Diffusion coefficient of an exclusion process with longer or concerted jumps

Each site of an infinite chain is empty (0) or holds a particle (1). Strings of adjacent sites change at these rates:
0100 ⇌ 0010: 4 both ways
0101 ⇌ 0011: 4 both ways
1100 ⇌ 1010: 4 both ways
1000 ⇌ 0001: 2 both ways
In equilibrium the sites are independent, and 0, 1 have probabilities 1/4, 3/4. Particles are conserved, so there is no gap: if nothing else is conserved, hydrodynamics predicts that a wave of small wave number k relaxes at the rate Dk². Bound the Green–Kubo coefficient D.

Bounds are rounded outwards (lower ones down, upper ones up). Percentages come from the printed bounds, and the one after “at least” is rounded down.

The density is 3/4, and the particle number's variance per site is χ = 3/16. By the Varadhan–Spohn formula, Dχ is the infimum of ΣPc(d + δG)². The sum is over the forward moves, of probability P, rate c and particle displacement d, and δG is the change in any weighted count G of local patterns. G = 0 gives Dχ ≤ (3/256)(4) + (9/256)(4) + (9/256)(4) + (3/256)(2)(9) = 69/128, so D ≤ 23/8.

Upper bounds. Let N count a pattern, with * for any site. Scaling one count optimally removes b²/A, where b = ΣPc·d·δG and A = ΣPc·δG². For G = N(1*11) − N(11*1), the flux Pc, in units of 1/524288, splits by (d, δG) as (1, −1): 60480, (1, 0): 86496, (1, 1): 17280, (1, 2): 7776, (3, −2): 243, (3, −1): 2484, (3, 0): 6834, (3, 1): 2484, (3, 2): 243. The distinct gains from a pattern of up to 4 sites that contains no 0, alone or less its mirror image:
G | b | A | D ≤
N(1*11) | −27/1024 | 0.1302 | 2.847
N(1*11) − N(11*1) | −27/512 | 1809/8192 | 2.808

Lower bounds. Take other reversible rates a, of either sign, on the same moves, such that forward minus backward rates in a window equal h(window less its last site) − h(window less its first). Then ΣPa·δG = 0 for every G, and Cauchy–Schwarz gives Dχ ≥ (ΣPad)²/Σ(Pa²/c).
With each rule padded to 4 sites, take a = 2 for 0100→0010, 1 for 0101→0011, 1 for 1100→1010, 2 for 1000→0001. Then h = 2[**1] + 4[*1*] − 3[*11] + 2[1**] − [1*1] − 3[11*] + 2[111], where brackets test a pattern. So Dχ ≥ (21/128)²/(27/512), and D ≥ 49/18.
With each rule padded to 6 sites, take a = 3 for 001000→000100, 4 for 001001→000101, 4 for 101000→100100, 5 for 101001→100101, 2 for 001010→000110, 2 for 001011→000111, 3 for 101010→100110, 3 for 101011→100111, 2 for 011000→010100, 3 for 011001→010101, 2 for 111000→110100, 3 for 111001→110101, 5 for 010000→000010, 5 for 010001→000011, 5 for 110000→100010, 5 for 110001→100011. Then h = 5[***1*] + 8[**1**] + [**1*1] − 6[**11*] − [**111] + 5[*1***] − [*1**1] − 3[*1*1*] + [*1*11] − 6[*11**] + 4[*111*] − [1**1*] + [1*1**] + [11*1*] − [111**]. So Dχ ≥ (27/64)²/(2811/8192), and D ≥ 2.766.

Optimizing over all patterns, or all such rates, within a window:
sites | independent choices of a | D ≥ | D ≤ | seconds
2 | – | – | 2.875 | <0.01
3 | – | – | 2.875 | <0.01
4 | 2 | 2.724 | 2.8079 | <0.01
5 | – | – | 2.8077 | 0.01
6 | 4 | 2.770 | 2.80714 | 0.05
7 | – | – | 2.80703 | 0.3
8 | 11 | 2.8052 | 2.80701 | 1
10 | 36 | 2.80667 | – | 1

So 2.80667 ≤ D ≤ 2.80701, a width of 0.012% of the upper bound. The uncorrelated estimate G = 0 is too high by at least 2.4%. With the same rates at other densities (a on 8 sites, G on 7):
density | bound from G = 0 | D ≥ | D ≤
1/4 | 13.88 | 13.78 | 13.81
1/2 | 7.500 | 7.367 | 7.380
9/10 | 0.9400 | 0.9239 | 0.9241
27/28 | 0.3036 | 0.3012 | 0.3013